Adding strictly correlated electrons to 9 sites of a square lattice

A finite lattice model has any number of electrons, at most one per site. The sites are A (0,0), B (1,0), C (2,0), D (1,1), E (2,1), F (1,2), G (2,2), H (1,3), J (2,3):

  A B C
    D E
    F G
    H J

The gate-screened pair energy 120(1/r − 1/√(r² + 16)) is rounded to w = 91, 57, 33, 27, 18, 16, 14, 11 at squared distances r² = 1, 2, 4, 5, 8, 9, 10, 13. For 0 ≤ x ≤ 1 the mean occupations are ρ = A 0.4, B 0.6, C 0.6, D 0.9, E 0.9, F 0.6, G 0.6, H x, J x. A plan is a mixture of configurations (lists of occupied sites) with these means, and V(x) is the least mean repulsion of any plan.

The pair energies are
   B  C  D  E  F  G  H  J
A 91 33 57 27 27 18 14 11
B    91 91 57 33 27 16 14
C       57 91 27 33 14 16
D          91 91 57 33 27
E             57 91 27 33
F                91 91 57
G                   57 91
H                      91

Lower bounds. For a potential u on the sites, let c be the least of repulsion minus summed u over the 512 configurations. Averaging over a plan gives V(x) ≥ c + Σ u_i ρ_i(x), a line of slope u_H + u_J. Each u below is optimal at the stated x, and a configuration that attains c is in brackets.
1. At x = 0, u = (145, 252, 248, 323, 323, 259, 256, 133, 134) has c = 558 − 1298 = −740 (ACDEF) and Σuρ = 1248.4 + 267x, so V ≥ 508.4 + 267x.
2. At x = 1, u = (169, 281, 278, 369, 369, 393, 390, 302, 302) has c = 972 − 2182 = −1210 (ACDEFHJ) and Σuρ = 1537 + 604x, so V ≥ 327 + 604x.
3. Lines 1 and 2 cross at x ≈ 0.54, where u = (159, 269, 263, 357, 353, 350, 344, 260, 256) has c = 702 − 1738 = −1036 (ACDEFJ) and Σuρ = 1438.2 + 516x, so V ≥ 402.2 + 516x.
4. Lines 1 and 3 cross at x ≈ 0.43, where u = (155, 265, 263, 336, 336, 329, 327, 205, 205) has c = 702 − 1624 = −922 (ACDEFJ) and Σuρ = 1377.2 + 410x, so V ≥ 455.2 + 410x.
5. Lines 2 and 3 cross at x ≈ 0.85, where u = (169, 279, 273, 367, 363, 360, 354, 270, 266) has c = 972 − 2068 = −1096 (ACDEFHJ) and Σuρ = 1484.2 + 536x, so V ≥ 388.2 + 536x.
6. Lines 1 and 4 cross at x ≈ 0.37, where u = (155, 262, 258, 333, 333, 269, 266, 143, 144) has c = 702 − 1492 = −790 (ACDEFJ) and Σuρ = 1294.4 + 287x, so V ≥ 504.4 + 287x.

Upper bounds. At both ends, and wherever the highest line changes, a plan attains it:
x = 0: 0.4 ACDEF + 0.4 BDEG + 0.1 BCDFG + 0.1 BCEFG costs 0.4·558 + 0.4·414 + 0.1·598 + 0.1·598 = 508.4.
Lines 1 and 6, x = 4/20 = 0.2: 0.2 ACDEF + 0.2 ACDEG + 0.2 BDEFJ + 0.2 BDEGH + 0.1 BCDFG + 0.1 BCEFG costs 0.2·558 + 0.2·555 + 0.2·551 + 0.2·547 + 0.1·598 + 0.1·598 = 561.8.
Lines 6 and 4, x = 49.2/123 = 0.4: 0.4 ACDEFJ + 0.4 BDEGH + 0.1 BCDFG + 0.1 BCEFG costs 0.4·702 + 0.4·547 + 0.1·598 + 0.1·598 = 619.2.
Lines 4 and 3, x = 53/106 = 0.5: 0.4 ACDEFJ + 0.4 BDEGH + 0.1 BCDFGJ + 0.1 BCEFGH costs 0.4·702 + 0.4·547 + 0.1·803 + 0.1·803 = 660.2.
Lines 3 and 5, x = 14/20 = 0.7: 0.2 ACDEFJ + 0.2 ACDEGH + 0.2 BDEFHJ + 0.2 BDEGHJ + 0.1 BCDFGJ + 0.1 BCEFGH costs 0.2·702 + 0.2·700 + 0.2·809 + 0.2·803 + 0.1·803 + 0.1·803 = 763.4.
Lines 5 and 2, x = 61.2/68 = 0.9: 0.4 ACDEFHJ + 0.4 BDEGHJ + 0.1 BCDFGJ + 0.1 BCEFGH costs 0.4·972 + 0.4·803 + 0.1·803 + 0.1·803 = 870.6.
x = 1: 0.4 ACDEFHJ + 0.4 BDEGHJ + 0.1 BCDFGHJ + 0.1 BCEFGHJ costs 0.4·972 + 0.4·803 + 0.1·1105 + 0.1·1105 = 931.
Mixing neighbouring plans attains it in between, so V is exact throughout. Its greatest sag below its end-to-end chord is 59.5, and relative to that the largest gap was 47% with 2 lines, 13% with 3 and 5.8% with 4 or 5.

At a kink two potentials are optimal, so their difference stops a combination of counts n from fluctuating:
x | slope | in every optimal plan
0.2 | 267 → 287 | n(ABCDEFGHJ) = 5
0.4 | 287 → 410 | 62n(H) + 61n(GJ) + 60n(F) + 5n(C) + 3n(BDE) = 132, and also n(CH) = 1
0.5 | 410 → 516 | 55n(H) + 51n(J) + 21n(DF) + 17n(EG) + 4n(AB) = 114, and also n(HJ) = 1
0.7 | 516 → 536 | n(ABCDEFGHJ) = 6
0.9 | 536 → 604 | 36n(GJ) + 33n(F) + 32n(H) + 6n(E) + 5n(C) + 2n(BD) = 114, and also n(BCDH) = 3
For any bias b between 287 and 410, V(x) − bx is least at x = 0.4. Of the slope's overall rise of 337, the kinks where the total number is sharp carry 20 at x = 0.2 (five electrons) and 20 at x = 0.7 (six electrons).